Order of two Bloch levels at Y in an orthorhombic lattice with space group Pca2₁

A particle in the infinite continuum has H = −∇² + V, with

V = 0.6 C₁ − 0.8 C₂ + 1.5 C₃ − 0.8 C₄
C₁ = cos y
C₂ = sin x sin y
C₃ = cos x sin y cos z
C₄ = cos y sin 2z

The coordinates are the phases bᵢ·r of the cell's reciprocal basis, so ∇² = ∂x² + 1.5∂y² + 0.5∂z², with energies in units of ħ²b₁²/2m. Reciprocal vectors G = (h, j, l) have integer entries, and |G|² = h² + 1.5j² + 0.5l².

At Bloch vector k = (0, 1/2, 0), sector A is even under (x, y, z) → (−x + π, y, z + π), and odd under (−x, −y, z + π). Sector B is even under (−x + π, y, z + π) and (x + π, −y, z). Bound their lowest levels, E_A and E_B, and Δ = E_B − E_A.

Bounds are rounded outwards (lower ones down, upper ones up), and each term in a sum's upper bound is rounded up. Percentages and bounds on Δ come from the printed numbers.

Term by term V ≥ −(0.6×1 + 0.8×1 + 1.5×1 + 0.8×1) = −3.7, and subdividing the cell proves V ≥ v = −2.01.

Sector A has symmetrized waves of kinetic energy 0.375, 1.375, 1.875, …, of which eight are needed.

function | kinetic energy t | mean square
f₁ = sin(y/2) | 0.375 | 1/2
f₂ = sin x cos(y/2) | 1.375 | 1/4
f₃ = cos x cos(y/2) cos z | 1.875 | 1/8
f₄ = sin(y/2) sin 2z | 2.375 | 1/4
f₅ = sin(3y/2) | 3.375 | 1/2
f₆ = sin x cos(3y/2) | 4.375 | 1/4
f₇ = cos x cos(3y/2) cos z | 4.875 | 1/8
f₈ = sin(3y/2) sin 2z | 5.375 | 1/4

C₁f₁ = −(1/2) f₁ + (1/2) f₅
C₂f₁ = (1/2) f₂ − (1/2) f₆
C₃f₁ = (1/2) f₃ − (1/2) f₇
C₄f₁ = −(1/2) f₄ + (1/2) f₈
Vf₁ = −0.3 f₁ − 0.4 f₂ + 0.75 f₃ + 0.4 f₄ + 0.3 f₅ + 0.4 f₆ − 0.75 f₇ − 0.4 f₈

So f₁ has energy θ = 0.375 − 0.3 = 0.075, and squared couplings (after normalization) w₂ = 0.4²/2 = 0.08, w₃ = 0.75²/4 = 0.140625, w₄ = 0.4²/2 = 0.08, w₅ = 0.3² = 0.09, w₆ = 0.4²/2 = 0.08, w₇ = 0.75²/4 = 0.140625 and w₈ = 0.4²/2 = 0.08. W = V − v is nonnegative with mean 1.71 in f₁, so Cauchy–Schwarz gives W ≥ |Wf₁⟩⟨Wf₁|/⟨f₁, Wf₁⟩ (Aronszajn). This rank-one term lifts the lowest level of −∇² + v from −1.635 to at least E, for any E between that and the next level, −0.635, at which Σ w/(t + v − E) ≤ 1.71²/(E + 1.635) − 1.71. At E = −0.72 the left side is 0.08/0.085 + 0.140625/0.585 + 0.08/1.085 + 0.09/2.085 + 0.08/3.085 + 0.140625/3.585 + 0.08/4.085 ≤ 0.942 + 0.241 + 0.074 + 0.044 + 0.026 + 0.040 + 0.020 = 1.387 and the right is at least 1.485, so E_A ≥ −0.72. V averages 0.3 in f₃, so f₁ + u f₃ has energy (0.075 + 0.375 u + 0.54375 u²)/(1 + 0.25 u²), and u = −0.35 gives E_A ≤ 0.02.

Sector B starts at t = 0.375, 1.375, 1.875, …, of which eight are needed.

function | t | mean square
g₁ = cos(y/2) | 0.375 | 1/2
g₂ = sin x sin(y/2) | 1.375 | 1/4
g₃ = cos x sin(y/2) cos z | 1.875 | 1/8
g₄ = cos(y/2) sin 2z | 2.375 | 1/4
g₅ = cos(3y/2) | 3.375 | 1/2
g₆ = sin x sin(3y/2) | 4.375 | 1/4
g₇ = cos x sin(3y/2) cos z | 4.875 | 1/8
g₈ = cos(3y/2) sin 2z | 5.375 | 1/4

C₁g₁ = (1/2) g₁ + (1/2) g₅
C₂g₁ = (1/2) g₂ + (1/2) g₆
C₃g₁ = (1/2) g₃ + (1/2) g₇
C₄g₁ = (1/2) g₄ + (1/2) g₈
Vg₁ = 0.3 g₁ − 0.4 g₂ + 0.75 g₃ − 0.4 g₄ + 0.3 g₅ − 0.4 g₆ + 0.75 g₇ − 0.4 g₈

Here θ = 0.375 + 0.3 = 0.675, and w₂ = 0.4²/2 = 0.08, w₃ = 0.75²/4 = 0.140625, w₄ = 0.4²/2 = 0.08, w₅ = 0.3² = 0.09, w₆ = 0.4²/2 = 0.08, w₇ = 0.75²/4 = 0.140625 and w₈ = 0.4²/2 = 0.08. Now W has mean 2.31, and E = −0.67 lies between −1.635 and −0.635. The sum is 0.08/0.035 + 0.140625/0.535 + 0.08/1.035 + 0.09/2.035 + 0.08/3.035 + 0.140625/3.535 + 0.08/4.035 ≤ 2.286 + 0.263 + 0.078 + 0.045 + 0.027 + 0.040 + 0.020 = 2.759, against 2.31²/0.965 − 2.31 ≥ 3.219, so E_B ≥ −0.67. V averages −0.3 in g₃, so g₁ + u g₃ has energy (0.675 + 0.375 u + 0.39375 u²)/(1 + 0.25 u²), and u = −0.72 gives E_B ≤ 0.54.

So far −0.69 ≤ Δ ≤ 1.26, which leaves the order open. Now let P project on a sector's n functions of least kinetic energy, listed above or not. Ritz's upper bound ignores the rest. Schur's lower bound keeps the couplings to them, but lowers V to −2.01 among them. Aronszajn's lowers W = V + 2.01 ≥ 0 to WP(PWP)⁻¹PW, and also bounds the second level, which Temple's inequality needs.

sector | n | Ritz (upper) | Schur | Aronszajn | Temple | (upper − best lower)/splitting | time
A | 1 | 0.08 | −0.81 | −0.72 | no bound | 179% | 4 ms
A | 4 | −0.03 | −0.30 | −0.27 | −1.28 | 54% | 4 ms
A | 9 | −0.08 | −0.22 | −0.21 | −0.36 | 29% | 5 ms
A | 23 | −0.1655 | −0.1687 | −0.1686 | −0.1804 | 0.69% | 6 ms
A | 51 | −0.16765 | −0.16809 | −0.16808 | −0.17072 | 0.096% | 11 ms
A | 116 | −0.1680238 | −0.1680262 | −0.1680261 | −0.1680532 | 0.00051% | 30 ms
B | 1 | 0.68 | −0.72 | −0.67 | no bound | 302% | 4 ms
B | 4 | 0.43 | −0.01 | 0.06 | no bound | 83% | 4 ms
B | 9 | 0.328 | 0.251 | 0.256 | −0.074 | 16% | 5 ms
B | 23 | 0.2867 | 0.2773 | 0.2778 | 0.2048 | 2.0% | 6 ms
B | 51 | 0.27961 | 0.27942 | 0.27943 | 0.27666 | 0.040% | 10 ms
B | 116 | 0.2794555 | 0.2794520 | 0.2794521 | 0.2793601 | 0.00076% | 30 ms

Hence 0.4474759 ≤ Δ ≤ 0.4474816, and A is lower. Among all the levels at this k (uncertified), E_A is band 1 and E_B is band 3.

First-order perturbation theory gives Δ = 0.6. Second order gives 0.075 − 0.08/1 − 0.140625/1.5 − 0.08/2 − 0.09/3 − 0.08/4 − 0.140625/4.5 − 0.08/5 ≈ −0.236 for A, which is provably too low, by about 15% of |Δ|. For B it gives 0.675 − 0.08/1 − 0.140625/1.5 − 0.08/2 − 0.09/3 − 0.08/4 − 0.140625/4.5 − 0.08/5 ≈ 0.364, which is provably too high, by about 19% of |Δ|.

Against E_B ≈ 0.2795, at n = 9 the Ritz value, 0.3274, is 0.0479 too high and the Schur bound, 0.2519, is 0.0276 too low. The omitted part of the state has mean kinetic energy 5.4 and mean potential −0.3 (uncertified), where the bound assumes −2.01. Giving every omitted function the least of their kinetic energies, 4.375, makes the Schur bound 0.2138, which multiplies its error by 2.4. Using the floor −3.7 instead makes the Schur bound 0.1405, which multiplies its error by 5.0.